Two-dimensional H in a harmonic well, odd in x: a short moment bootstrap, with its complete proof

An electron moves in the xz plane at distance r from a charge 1 fixed at the origin, and at distance ρ from the z axis. A harmonic trap centred on the origin has frequency 0.6 along z and 0 across. E is the lowest level that is odd in x. In atomic units
  H = −∇²/2 + V, with V = 9z²/50 − 1/r.
A large variational calculation gives a computed E, which guides the searches but is not used in the proofs. The task is to bound E from both sides without a basis set, by a proof that can be checked by hand.

The configurations are 0 ≤ ρ ≤ r, and V = −1/r + 9r²/50 − 9ρ²/50. The lowest state is unique and has no nodes beyond those that its symmetry forces, so it is χ times a function of r and ρ², where χ = x. As ∇²χ = 0, ∇²(χf) = χΔf, where Δf = ∇²f + 2∇χ·∇f/χ. Then, off the axis,
  |∇r|² = 1, |∇ρ|² = 1, ∇r·∇ρ = ρ/r, Δr = 3/r, Δρ = 2/ρ.

Let ψ be the lowest state, ⟨X⟩ the mean of X with weight |ψ|², and g = ∇ ln(ψ/χ). For any function f, ⟨f(H − E)⟩ = 0, which after integrating by parts reads
  ⟨f|g|²/2 + f(V − E) − Δf/4⟩ = 0.
For any vector field Y, integrating by parts gives
  ⟨Y·g + div Y/2⟩ = 0,
where div includes the weight |χ|², so that div(h∇v) = ∇h·∇v + hΔv. Here Y and ∇f must stay bounded near the charges, have no jumps, and grow at most like a power, so that no boundary term is left. The bootstrap keeps a few of these identities, forgets that they come from a wave function, and allows any probability distribution of the configuration and of g that satisfies them. The bound is the lowest energy of any allowed distribution. An identity that this distribution already satisfies can't improve it alone. One that it violates may not either, if other distributions tie with it. To prove a bound, add the identities with multipliers, so that f and Y become sums, and κ multiplies the virial theorem, ⟨|g|²/2 − V′/2⟩ = 0, where V′ is the derivative of V with respect to a dilation, which multiplies each term by its degree in length. Completing the square in g gives
  ⟨f(V − E) − κV′/2 − Δf/4 + div Y/2 − |Y|²/(2(f + κ))⟩ ≤ 0, provided that f ≥ 0 and f + κ ≥ 0.
So if the function in these brackets is nowhere negative with E₀ in place of E, then (E − E₀)⟨f⟩ ≥ 0, and E ≥ E₀. “Proved” means that this was verified rigorously for all configurations by Bernstein subdivision. Proved bounds are rounded outwards, the window comes from the printed bounds, and its percentage is rounded up. Limits are for ε → 0⁺, and a vanishing probability can still add to a mean that is large there. The distributions are rounded, so they meet even the kept identities only to within about 3% of their terms.

Each round scans a list of 11 simple identities for single additions, taking each f with its matching Y. It also looks for groups, by adding all the identities up to some degree and, if they gain, dropping the least useful in turn. It sets aside additions that gain too little, are numerically doubtful, or would bring more than 6 new identities or 11 in all. Of the rest it keeps the one with the largest estimate of ln(old gap/new gap)/(n + 1), even if another has a better bound. Here n is the number of identities added, and the gap is to the computed E. Any other additions shown are picked afterwards, and only if their bounds are worse and don't nearly tie.

Start with (1) and (2):
  (1) f = 1: ⟨|g|²⟩/2 − ⟨1/r⟩ + 9⟨r²⟩/50 − 9⟨ρ²⟩/50 − E = 0.
  (2) Y = ∇r: ⟨∇r·g⟩ + 3⟨1/r⟩/2 = 0.
With f = 1 and Y = 0.67∇r, E ≥ −0.225 is proved.

Round 1. Some of the candidate identities:
  (3) The virial theorem, from ⟨[H, G]⟩ = 0 for the generator G of dilations: ⟨|g|²⟩/2 − ⟨1/r⟩/2 − 9⟨r²⟩/50 + 9⟨ρ²⟩/50 = 0.
  (4) f = ρ²: ⟨ρ²|g|²⟩/2 − 3/2 − ⟨ρ²/r⟩ + 9⟨r²ρ²⟩/50 − 9⟨ρ⁴⟩/50 − E⟨ρ²⟩ = 0.
  (5) Y = ρ²∇r: ⟨ρ²∇r·g⟩ + 5⟨ρ²/r⟩/2 = 0.
  (6) f = r: ⟨r|g|²⟩/2 − 3⟨1/r⟩/4 − 1 + 9⟨r³⟩/50 − 9⟨rρ²⟩/50 − E⟨r⟩ = 0.
  (7) Y = r∇r: ⟨r∇r·g⟩ + 2 = 0.
  (8) Y = ρ∇ρ: ⟨ρ∇ρ·g⟩ + 3/2 = 0.
Adding identities to those kept so far would give (computed):
  (3): no gain (meaning under about 1% of what is left to gain)
  (4) and (5): no gain
  (6), (7) and (8): E ≥ −0.101
Keep (6), (7) and (8). Leaving one of them out would give, for example (computed):
  (6) and (7) alone: no gain
  (6) and (8) alone: no gain
With none left out, the optimum is near f = 1 + 0.00661r and Y = (0.738 + 0.278r)∇r − 0.281ρ∇ρ.
The search goes on, and adds identities in three more rounds. A short proof is then sought for each round in turn, from the last back, and this is the latest round that gives one. The best bound proved along the way, by Bernstein subdivision, is E ≥ −0.03173, with f = 1 + 0.3107r + 0.004r², Y = (0.9021 + 0.404r + 0.221r²)∇r + (−0.1278ρ − 0.22rρ)∇ρ and κ = 0.24.

For a short proof, settle for E₀ = −0.11. Try larger and larger scales for the multipliers, rounding them to whole numbers one at a time and optimizing the rest again. The shortest proof found has f = 60 + r and Y = (45 + 17r)∇r − 17ρ∇ρ. Then
  Δf = 3/r
  div Y = 135/r + 17
  |Y|² = (45 + 17r)² − 34ρ²(45 + 17r)/r + 289ρ²
  U = f(V − E₀) − Δf/4 + div Y/2 = 6.75/r + 14.1 + 0.11r + 10.8r² − 10.8ρ² + 0.18r³ − 0.18rρ²
No term of f is negative, so it remains to show that 2fU ≥ |Y|². Multiply by D = 50r, which is positive:
  2DU = 675 + 1410r + 11r² + 1080r³ − 1080rρ² + 18r⁴ − 18r²ρ²
  D|Y|² = 101250r + 76500r² − 76500ρ² + 14450r³ − 14450rρ²
  N = D(2fU − |Y|²) = 40500 − 15975r − 74430r² + 76500ρ² + 50361r³ − 50350rρ² + 2160r⁴ − 2160r²ρ² + 18r⁵ − 18r³ρ²
Put ρ = rv, with r ≥ 0 and 0 ≤ v ≤ 1. Then
  N = 40500 − 15975r − 74430r² + 50361r³ + 2160r⁴ + 76500r²v² + 18r⁵ − 50350r³v² − 2160r⁴v² − 18r⁵v²
    = 2r(1 − r)²(1 − v²)(27362 + 1098r + 9r²) + 911(1 − v²)(13 − 12r)²/4 + 2043v²(4 − r)² + 8041/4 + 359r + 26r² + 23207v²/4 + 11r³ + 10rv² + r²v²
In the final forms, every term is a product of squares and of factors that are nonnegative in the allowed ranges, so N ≥ 0 everywhere, and E ≥ −0.11.

For an upper bound, try ψ = χP exp(−S), with S = αr and P a polynomial. With the parameters optimized (computed), a constant polynomial gives 0.0553. Add up to three more terms, one at a time, for as long as each closes at least 5% of the gap to the computed E and leaves the working short.
For the first of them, eight candidates are tried. The best, and a few of those that do clearly worse, would give:
  r: 0.0362
  r⁴: 0.0471
  r³: 0.0436
  ρ⁴: 0.0539
  ρ²: −0.0001
Keep ρ².
The other seven are tried for the next term, and are listed in the same way:
  rρ²: −0.0040
  r⁴: −0.0098
  r³: −0.0117
  r: −0.0056
  r²: −0.0025
Keep r³.
The other six are tried for the next term, and are listed in the same way:
  r² − ρ²: −0.0131
  r: −0.0154
  r²: −0.0131
  ρ⁴: −0.0117
  rρ²: −0.0124
Keep r.

Take S = 4r/3 and P = 19 + 9ρ² − r³ + 7r. By the variational principle E ≤ ⟨WP² + |∇P|²/2⟩/⟨P²⟩, where ⟨X⟩ is now the mean of X with weight |χ|² exp(−2S). Here
  W = V + ΔS/2 − |∇S|²/2 = 1/r − 8/9 + 9r²/50 − 9ρ²/50
  P² = 361 + 266r + 49r² + 342ρ² − 38r³ + 126rρ² − 14r⁴ + 81ρ⁴ − 18r³ρ² + r⁶
  |∇P|²/2 = 49/2 + 126ρ²/r − 21r² + 162ρ² − 54rρ² + 9r⁴/2
Averaged over directions with weight |χ|², ρ² → 3r²/4, ρ⁴ → 5r⁴/8 and ρ⁶ → 35r⁶/64. The radial integral has the weight r³, with r from 0 to ∞. Every integrand is then a polynomial times an exponential, and ∫rⁿ exp(−kr) = n!/kⁿ⁺¹.
With the exact means, ⟨P²⟩ ≈ 2081 and ⟨WP² + |∇P|²/2⟩ ≈ −31.43, which proves E ≤ −0.0151.

Together, −0.11 ≤ E ≤ −0.0151, a window of 0.0949. The continuum for this symmetry starts at 0.3, so the state is bound, and the window is at most 31% of its binding energy.